Planar squeezing of a spin 7: bounds from sums of squares

How closely can a spin have both S_x = 6 and S_y = 0? The mean of (S_x − 6)² + 2 S_y² is that of H + 36. On the 15 states of S = 7, with [S_x, S_y] = iS_z,
H = S_x² + 2 S_y² − 12 S_x.
Bound the lowest eigenvalue E.

Bounds are rounded outwards (lower ones down, upper ones up). Gaps and percentages come from the printed numbers, unless stated otherwise.

A coherent state along the unit vector n has ⟨S_x²⟩ = 45.5 n_x² + 3.5, so ⟨H⟩ = 45.5 n_x² + 91 n_y² − 84 n_x + 10.5. At n = (√0.8556, 0, 0.38), E ≤ −28.26. At the unrounded minimum the curvatures of ⟨H⟩/S are 1.923 and 26.00, so harmonic fluctuations would lower its −28.269 by (√26.00 − √1.923)²/4, to −31.714 (uncertified). With m the projection on the unrounded best n, the states m = 6 and 5 lie 14.0 and 27.5 above m = 7, and |⟨7|H|5⟩| ≈ 8.83. Mixing m ≥ 5 gives E ≤ −30.879, m ≥ 3 gives E ≤ −31.708 and m ≥ −1 gives E ≤ −32.563.

Berezin–Lieb. H is an integral over coherent-state projectors, which resolve the identity, of a function found by S_x → 8 n_x and S_x² → 8·8.5 n_x² − 4. So E is at least that function's minimum on the sphere. The function is 68 n_x² + 136 n_y² − 96 n_x − 12. Completing squares, E ≥ −12 − 48²/68 ≥ −45.89.

Real squares. No multiple of the Casimir S_x² + S_y² + S_z² = 56 is needed. Completing each square, E ≥ 0 − 6² ≥ −36.00. Equality would need the sharp values S_x = 6 and S_y = 0, against ΔS_y ΔS_z ≥ |⟨S_x⟩|/2 = 3.

Complex squares are positive too, and bring in the commutators:
A = 1.02 S_x − 5.9, A†A = 1.0404 S_x² − 12.036 S_x + 34.81,
B = 0.02 S_z − 0.2 iS_y, B†B = 0.04 S_y² + 0.0004 S_z² − 0.004 S_x.
With 0.02 times the Casimir,
H + 1.12 = 1.02 S_x² + 2.02 S_y² + 0.02 S_z² − 12 S_x = A†A/1.02 + B†B/0.02 + r S_y² − 5.9²/1.02,
where r = 2.02 − 0.2²/0.02 ≈ 0.020 > 0. So E ≥ −1.12 − 5.9²/1.02 ≥ −35.25.

Diagonalization gives E ≤ −32.68241, which is about 4.41 below the best coherent state's −28.269. Gaps are shares of that 4.41. The ground state's unrounded moments give ⟨A†A/1.02⟩ ≈ 1.8, ⟨B†B/0.02⟩ ≈ 0.80 and ⟨r S_y²⟩ ≈ 0.018. The harmonic estimate is too high by 22%. The best sums of squares of polynomials of degree d in the spin give these bounds, beside the (uncertified) moments of their dual solutions. Each row has its own certificate, which isn't printed, so d = 1 can beat the rounded squares above.
d | operators | E ≥ | gap | ⟨S_x²⟩ | ⟨S_y²⟩ | ⟨S_z²⟩ | ⟨S_x⟩ | time
1 | 4 | −35.20856 | 57% | 32.49 | 0.35 | 23.16 | 5.70 | 20 ms
2 | 9 | −32.68873 | 0.14% | 42.59 | 0.91 | 12.49 | 6.43 | 60 ms
3 | 16 | −32.68242 | 0.00023% | 42.65 | 0.92 | 12.43 | 6.43 | 0.2 s
exact | – | −32.68242 | – | 42.65 | 0.92 | 12.43 | 6.43 | –

For other spins, with the linear terms multiplied by S/7, the energy, that scale and each method's gap are below. The row S = 7 uses the figures above, and the others unrounded ones.
S | E ≤ | scale | Berezin–Lieb | real squares | d = 1 | d = 2
7/2 | −7.09 | 1.84 | 421% | 104% | 75% | 0.042%
7 | −32.68 | 4.41 | 299% | 75% | 57% | 0.14%
14 | −137.62 | 9.29 | 261% | 69% | 58% | 0.48%
28 | −561.47 | 17.0 | 284% | 85% | 78% | 2.3%